Bounds from closed walks for the Hubbard model on a chain with four-rings and four sites per cell at n = 1

Spin-½ electrons move on an infinite one-dimensional lattice with sites A, B, C and D in each cell. Each cell's bonds, with the far end's cell offset in brackets, are of five types:
  α: A–C, A–D, with t = 1
  β: A–A(1), with t = 1
  γ: B–B(1), with t = 1
  δ: C–D(1), with t = 1
  ζ: A–B, with t = 2
Coordination numbers are 5 for A, 3 for B, and 2 for C and D.

  H = −Σ_bonds t T_ij + Σ_sites U d_i,

with T_ij = Σ_σ (c†_iσ c_jσ + h.c.), n_i = n_i↑ + n_i↓ and d_i = n_i↑ n_i↓. Here U = 6. There is n = 1 electron per site, and e is the ground-state energy per site. What do closed walks prove about e and ⟨d⟩?

Bounds are rounded outwards (lower ones down, upper ones up). Gaps come from the printed bounds, as does the percentage after “at least”, which is rounded down.

The Langer–Mattis bound. The lattice is bipartite, so averaging over particle–hole conjugation makes every ⟨n_iσ⟩ = ½. Then b_iσ = (2n_i,−σ − 1)c_iσ has {b, b†} = 1 and ⟨{c, b†}⟩ = 0, so c and b obey Pauli's principle as two orbitals would. Since d = (c†b + b†c)/4 + n_σ/2, H is quadratic in them apart from U/4 per site, and a level ε of the hopping matrix gives the block [[ε, 0.75], [0.75, 0]] for each spin. Filling the negative levels gives
  e ≥ 1.5 − avg √(ε² + 2.25),
where avg is the mean over that matrix's spectrum. The Fermi sea in a staggered magnetic field ±Δ has ⟨d_i⟩ = ¼ − m_i², m_i being its staggered shift of ⟨n_i↑⟩. With |U|m² ≥ 2Δm − Δ²/|U|,
  e ≤ 1.5 + Δ²/6 − avg √(ε² + Δ²).

At wave number k the levels solve ε⁴ + (4 cos k)ε³ − (5 − 2 cos 2k)ε² − (6 cos k)ε + 4 = 0. Let w count the walks of j steps to each site, weighted by the product of their t. Then Σw², averaged over the start, is M_2j = avg ε^2j.
  From A, by j:
    1: 2 on B; 1 on A(−1), C, D, A(1). Σw² = 8.
    2: 8 on A; 4 on B(−1), B(1); 2 on C(−1), D(1); 1 on A(−2), D(−1), C(1), A(2). Σw² = 108.
    3: 24 on B; 20 on A(−1), A(1); 10 on C, D; 6 on B(−2), B(2); 2 on C(−2), D(2); 1 on A(−3), D(−2), C(2), A(3). Σw² = 1660.
    4: 108 on A; 70 on B(−1), B(1); 36 on A(−2), A(2); 30 on C(−1), D(1); 22 on D(−1), C(1); 8 on B(−3), B(3); 2 on C(−3), D(3); 1 on A(−4), D(−3), C(3), A(4). Σw² = 26964.
    5: 356 on B; 336 on A(−1), A(1); 150 on B(−2), B(2); 138 on C, D; 58 on C(−2), D(2); 56 on A(−3), A(3); 38 on D(−2), C(2); 10 on B(−4), B(4); 2 on C(−4), D(4); 1 on A(−5), D(−4), C(4), A(5). Σw² = 451716.
  From B, by j:
    1: 2 on A; 1 on B(−1), B(1). Σw² = 6.
    2: 6 on B; 4 on A(−1), A(1); 2 on C, D; 1 on B(−2), B(2). Σw² = 78.
    3: 24 on A; 15 on B(−1), B(1); 6 on A(−2), C(−1), D(1), A(2); 4 on D(−1), C(1); 1 on B(−3), B(3). Σw² = 1204.
    4: 78 on B; 70 on A(−1), A(1); 30 on C, D; 28 on B(−2), B(2); 10 on C(−2), D(2); 8 on A(−3), A(3); 6 on D(−2), C(2); 1 on B(−4), B(4). Σw² = 19654.
    5: 356 on A; 246 on B(−1), B(1); 150 on A(−2), A(2); 100 on C(−1), D(1); 80 on D(−1), C(1); 45 on B(−3), B(3); 14 on C(−3), D(3); 10 on A(−4), A(4); 8 on D(−3), C(3); 1 on B(−5), B(5). Σw² = 330340.
  From C (and likewise D), by j:
    1: 1 on A, D(1). Σw² = 2.
    2: 2 on B, C, A(1); 1 on A(−1), D. Σw² = 14.
    3: 10 on A; 6 on B(1); 4 on B(−1), D(1); 2 on C(−1), C(1), A(2); 1 on A(−2), D(−1). Σw² = 182.
    4: 30 on B, A(1); 22 on A(−1); 14 on C; 12 on D; 10 on B(2); 6 on B(−2); 4 on D(2); 2 on C(−2), C(2), A(3); 1 on A(−3), D(−2). Σw² = 2790.
    5: 138 on A; 100 on B(1); 80 on B(−1); 58 on A(2); 44 on D(1); 38 on A(−2); 34 on C(−1), C(1); 24 on D(−1); 14 on B(3); 8 on B(−3); 4 on D(3); 2 on C(−3), C(3), A(4); 1 on A(−4), D(−3). Σw² = 45366.
Carried on to j = 6, this gives M_2 = (8 + 6 + 2 × 2)/4 = 4.5, M_4 = (108 + 78 + 2 × 14)/4 = 53.5, M_6 = (1660 + 1204 + 2 × 182)/4 = 807, M_8 = (26964 + 19654 + 2 × 2790)/4 = 13049.5, M_10 = 218197 and M_12 = 3724123.

In x = ε², the square root has negative even derivatives and positive odd ones. So Gauss's quadrature overestimates its mean, and Radau's, with an extra node at x = 0, underestimates it.
  One Gauss node, at M_2: e ≥ 1.5 − √(4.5 + 2.25) ≥ −1.0981.
  One Radau node, at M_4/M_2 = 107/9 with weight M_2²/M_4 = 81/214, and Δ = 2.5: 1.5 + 25/24 − (133/214) × 2.5 − (81/214)√(107/9 + 6.25) gives e ≤ −0.6241.
More nodes are zeros of the orthogonal polynomials P_(j+1) = εP_j − a_j P_(j−1), with a_j = 4.5, 133/18, 6154/1197, ≈3.1821, ≈6.6886, ≈3.1872. Numbers marked ≈ are rounded from exact fractions, which the later steps use. An equation with ≈ has rounded coefficients, and the nodes solve the exact one. Each sum is of weight × square root, and its bound is certified from unrounded values.
  Gauss, to M_6: 133x² − 2265x + 3077 = 0 at 1.48862 and 15.54145; 0.78571 × 1.93355 + 0.21429 × 4.21799 ≈ 2.42308, so e ≥ −0.9231.
  Radau, to M_8, Δ = 2.5: 3077x² − 62193x + 187597 = 0 at 3.69004 and 16.52218; 0.38566 × 2.50000 + 0.44032 × 3.15278 + 0.17402 × 4.77202 ≈ 3.18281, so e ≤ −0.6411.
  Gauss, to M_10: x³ − 26.901x² + 174.88x − 154.74 ≈ 0 at 1.04692, 8.53401 and 17.31992; 0.69737 × 1.81574 + 0.16750 × 3.28390 + 0.13513 × 4.42379 ≈ 2.41408, so e ≥ −0.9141.
  Radau, to M_12, Δ = 2.5: x³ − 30.088x² + 239.3x − 349.06 ≈ 0 at 1.87184, 10.56423 and 17.65198; 0.21469 × 2.50000 + 0.53199 × 2.84988 + 0.13649 × 4.10052 + 0.11683 × 4.88897 ≈ 3.18369, so e ≤ −0.6420.
Walks of 16 steps give −0.9131 ≤ e ≤ −0.6420, and of 24 or 32 steps give −0.9129 ≤ e ≤ −0.6420, in <0.1 s. By Radau's rule the lower formula is at most −0.9128.

Anderson's bound instead spreads one cell of H − μN over equivalent terms of an operator h on the sites A0 B0 C0 A1 B1 D1, numbered from 1, and takes its lowest level over all particle numbers. Sites are named by position, so B1 is site B of cell 1. The best weights, at μ = 3, round to
  h = −2(T_13 + T_46)/2 − T_14 − T_25 − T_36 − 2(T_12 + T_45)/2 + 6(d_1 + d_4)/2 + 6(d_2 + d_5)/2 + 12(d_3 + d_6)/2 − 3(n_1 + n_4)/2 − 3(n_2 + n_5)/2 − 6(n_3 + n_6)/2.
With 0, 1, 2, … electrons the lowest levels are about 0.00, −4.61, −8.60, −11.31, −13.64, −14.75, −15.716, −14.75, −13.64, −11.31, −8.60, −4.61, 0.00. The proved minimum gives e ≥ [−15.7165 + 3 × 4]/4 ≥ −0.9292.
Below, U varies, and the best bounds' gap is relative to |upper bound|.
U | Langer–Mattis | cluster | upper bound | gap
1.5 | −1.4298 | −1.5727 | −1.3696 | 4.4%
3 | −1.2045 | −1.2984 | −1.0170 | 18%
6 | −0.9129 | −0.9292 | −0.6420 | 42%
12 | −0.6051 | −0.5780 | −0.3575 | 62%
24 | −0.3492 | −0.3212 | −0.1851 | 74%
The cluster is better at U = 12 and 24. At large U the two formulas tend to −9/|U| and −4.5/|U|.

At U = 6, a matrix-product state of bond dimension 100 improves the upper bound to −0.7824, so at least 51% of the gap between the two 32-step bounds lies on the upper side. Thus −0.9129 ≤ e ≤ −0.7824. The lower bound comes from walks of 32 steps, by a separate certificate that is not shown. Since e is concave in U with slope ⟨d⟩, the chord to U = 12 gives ⟨d⟩ ≥ (−0.5780 + 0.7824)/6 ≥ 0.034, and that to U = 3 gives ⟨d⟩ ≤ (−0.7824 + 1.2045)/3 ≤ 0.141. Uncertified, the lower formula's slope is 0.075, and the best trial state has 0.085.